A trapped particle with a non-parabolic dispersion

(a) A particle on the line has the energy K + x², with ħ = 1 and K = 9p⁴ + 4p², where p is its momentum. Enclose its lowest level, written E₀.
(b) Enclose its lowest level among odd states, written E₀. The rest is as in (a).

Bounds are rounded outwards (lower ones down, upper ones up). Gaps and percentages come from the rounded numbers as printed.

(a) In momentum space the trap acts as the kinetic energy and K as the potential. Renaming p as x gives H = −d²/dx² + V. Here V = 9x⁴ + 4x². The ground state has no node, so work among even states. By symmetry all formulas are written for x > 0.

For real W(x), integrating ‖ψ′ + Wψ‖² by parts gives H = A†A + U, with A = d/dx + W and U = V + W′ − W² (W(0) = 0 leaves no boundary term). As A†A ≥ 0, E₀ ≥ inf U, and a number lies under U if the difference can be written with no negative term.

With W = ax, U = 9x⁴ + (4 − a²)x² + a, and inf U is largest near a = 2.71. For W = 5x/2,
  W′ = 5/2 and W² = 25x²/4
  U = 9x⁴ − 9x²/4 + 5/2
  U − 151/64 = 9x⁴ − 9x²/4 + 9/64 = 9(x² − 1/8)² ≥ 0
so E₀ ≥ 151/64 > 2.3593.

With W = bx² + ax, U = (9 − b²)x⁴ − 2abx³ + (4 − a²)x² + 2bx + a, and inf U is largest near a = 2.66 and b = 0.814. For W = 9x²/10 + 53x/20,
  W′ = 9x/5 + 53/20 and W² = 81x⁴/100 + 477x³/100 + 2809x²/400
  U = 819x⁴/100 − 477x³/100 − 1209x²/400 + 9x/5 + 53/20
  U − 53/20 = x(x − 3/5)²(819x/100 + 5) + 29x³/500 + 291x²/10000 ≥ 0
so E₀ ≥ 53/20 = 2.65.

Upper bound. The mean energy of any trial state is at least E₀. The state ψ = e^(−ax²/2) has ⟨xⁿ⁺²⟩/⟨xⁿ⟩ = (n + 1)/(2a), and kinetic energy a/2. So ⟨H⟩ = a/2 + 27/(4a²) + 2/a, which has a minimum near a = 3.44, and a = 7/2 gives E₀ ≤ 7/4 + 27/49 + 4/7 = 563/196 < 2.8725.

A more flexible state does better. Take ψ = (1 + 6x²/5)φ with φ = e^(−5x²/2), so that ψ′/φ = −6x³ − 13x/5. Averaging over the normalized φ², ⟨xⁿ⁺²⟩/⟨xⁿ⟩ = (n + 1)/10, so ⟨x²⟩ = 1/10, ⟨x⁴⟩ = 3/100, ⟨x⁶⟩ = 3/200 and ⟨x⁸⟩ = 21/2000. Then
  norm = ⟨36x⁴/25 + 12x²/5 + 1⟩ = 27/625 + 6/25 + 1 = 802/625
  kinetic = ⟨36x⁶ + 156x⁴/5 + 169x²/25⟩ = 27/50 + 117/125 + 169/250 = 269/125
  potential = ⟨324x⁸/25 + 684x⁶/25 + 93x⁴/5 + 4x²⟩ = 1701/12500 + 513/1250 + 279/500 + 2/5 = 9403/6250
and E₀ ≤ (269/125 + 9403/6250)/(802/625) = 22853/8020 < 2.8496.

So 2.6500 ≤ E₀ ≤ 2.8496, a gap of 7.0% of the zero-point energy. Numerically (uncertified) E₀ ≈ 2.84790. On the same scale the lower bounds 2.3593 and 2.6500 miss it by 17% and 6.9%, and the upper bounds 2.8725 and 2.8496 by 0.86% and 0.060%.

(b) Here V = 9x⁴ + 4x². Writing ψ = xf(|x|) makes f a radial function in 3 dimensions, with ∇²f = f″ + 2f′/x and weight x². Below, x stands for |x|.

For real W(x), integrating ‖f′ + Wf‖² by parts gives H = A†A + U, with A = d/dx + W and U = V + div W − W², where div W = W′ + 2W/x (it is enough to treat f that vanish near x = 0).

With W = ax, U = 9x⁴ + (4 − a²)x² + 3a, and inf U is largest near a = 3.44. For W = 7x/2,
  div W = 21/2 and W² = 49x²/4
  U = 9x⁴ − 33x²/4 + 21/2
  U − 43/5 = 9x⁴ − 33x²/4 + 19/10 = 9(x² − 11/24)² + 3/320 ≥ 0
so E₀ ≥ 43/5 = 8.6.

With W = bx² + ax, U = (9 − b²)x⁴ − 2abx³ + (4 − a²)x² + 4bx + 3a, and inf U is largest near a = 3.05 and b = 0.892. For W = 9x²/10 + 61x/20,
  div W = 18x/5 + 183/20 and W² = 81x⁴/100 + 549x³/100 + 3721x²/400
  U = 819x⁴/100 − 549x³/100 − 2121x²/400 + 18x/5 + 183/20
  U − 109/12 = (x − 3/4)²(819x²/100 + 544x/81 + 16/135) + 1279x³/16200 + 133x²/2880 ≥ 0
so E₀ ≥ 109/12 > 9.0833.

With W = kx² + bx + a, U = (9 − k²)x⁴ − 2bkx³ + (−2ak − b² + 4)x² + (4k − 2ab)x + 3b − a² + 2a/x, and inf U is largest near a = 0.189, b = 2.21 and k = 1.79. For W = 7x²/4 + 9x/4 + 7/40,
  div W = 7x + 27/4 + 7/(20x) and W² = 49x⁴/16 + 63x³/8 + 227x²/40 + 63x/80 + 49/1600
  U = 95x⁴/16 − 63x³/8 − 67x²/40 + 497x/80 + 10751/1600 + 7/(20x)
  x(U − 471/50) = 95x⁵/16 − 63x⁴/8 − 67x³/40 + 497x²/80 − 4321x/1600 + 7/20 = (x − 3/10)²[(x − 4/5)²(95x/16 + 67/16) + (x − 607/640)² + 7359/409600] + (1/8)(x − 9/20)² + 67x/32000 + 73/80000 ≥ 0
so E₀ ≥ 471/50 = 9.42.

Upper bound. The state f = e^(−ax²/2) has ⟨xⁿ⁺²⟩/⟨xⁿ⟩ = (n + 3)/(2a), and kinetic energy 3a/2. So ⟨H⟩ = 3a/2 + 135/(4a²) + 6/a, which has a minimum near a = 3.93, and a = 4 gives E₀ ≤ 6 + 135/64 + 3/2 = 615/64 < 9.6094.

A more flexible state does better. Take f = (1 + 9x²/8)φ with φ = e^(−21x²/8), so that f′/φ = −189x³/32 − 3x. Averaging over the normalized φ², ⟨xⁿ⁺²⟩/⟨xⁿ⟩ = 2(n + 3)/21, so ⟨x²⟩ = 2/7, ⟨x⁴⟩ = 20/147, ⟨x⁶⟩ = 40/441 and ⟨x⁸⟩ = 80/1029. Then
  norm = ⟨81x⁴/64 + 9x²/4 + 1⟩ = 135/784 + 9/14 + 1 = 1423/784
  kinetic = ⟨35721x⁶/1024 + 567x⁴/16 + 9x²⟩ = 405/128 + 135/28 + 18/7 = 9459/896
  potential = ⟨729x⁸/64 + 405x⁶/16 + 18x⁴ + 4x²⟩ = 1215/1372 + 225/98 + 120/49 + 8/7 = 9293/1372
and E₀ ≤ (9459/896 + 9293/1372)/(1423/784) < 9.5481.

So 9.4200 ≤ E₀ ≤ 9.5481, a gap of 1.3% of the height above the bottom of the well. Numerically (uncertified) E₀ ≈ 9.54353. On the same scale the lower bounds 8.6000, 9.0833 and 9.4200 miss it by 9.9%, 4.8% and 1.3%, and the upper bounds 9.6094 and 9.5481 by 0.69% and 0.048%.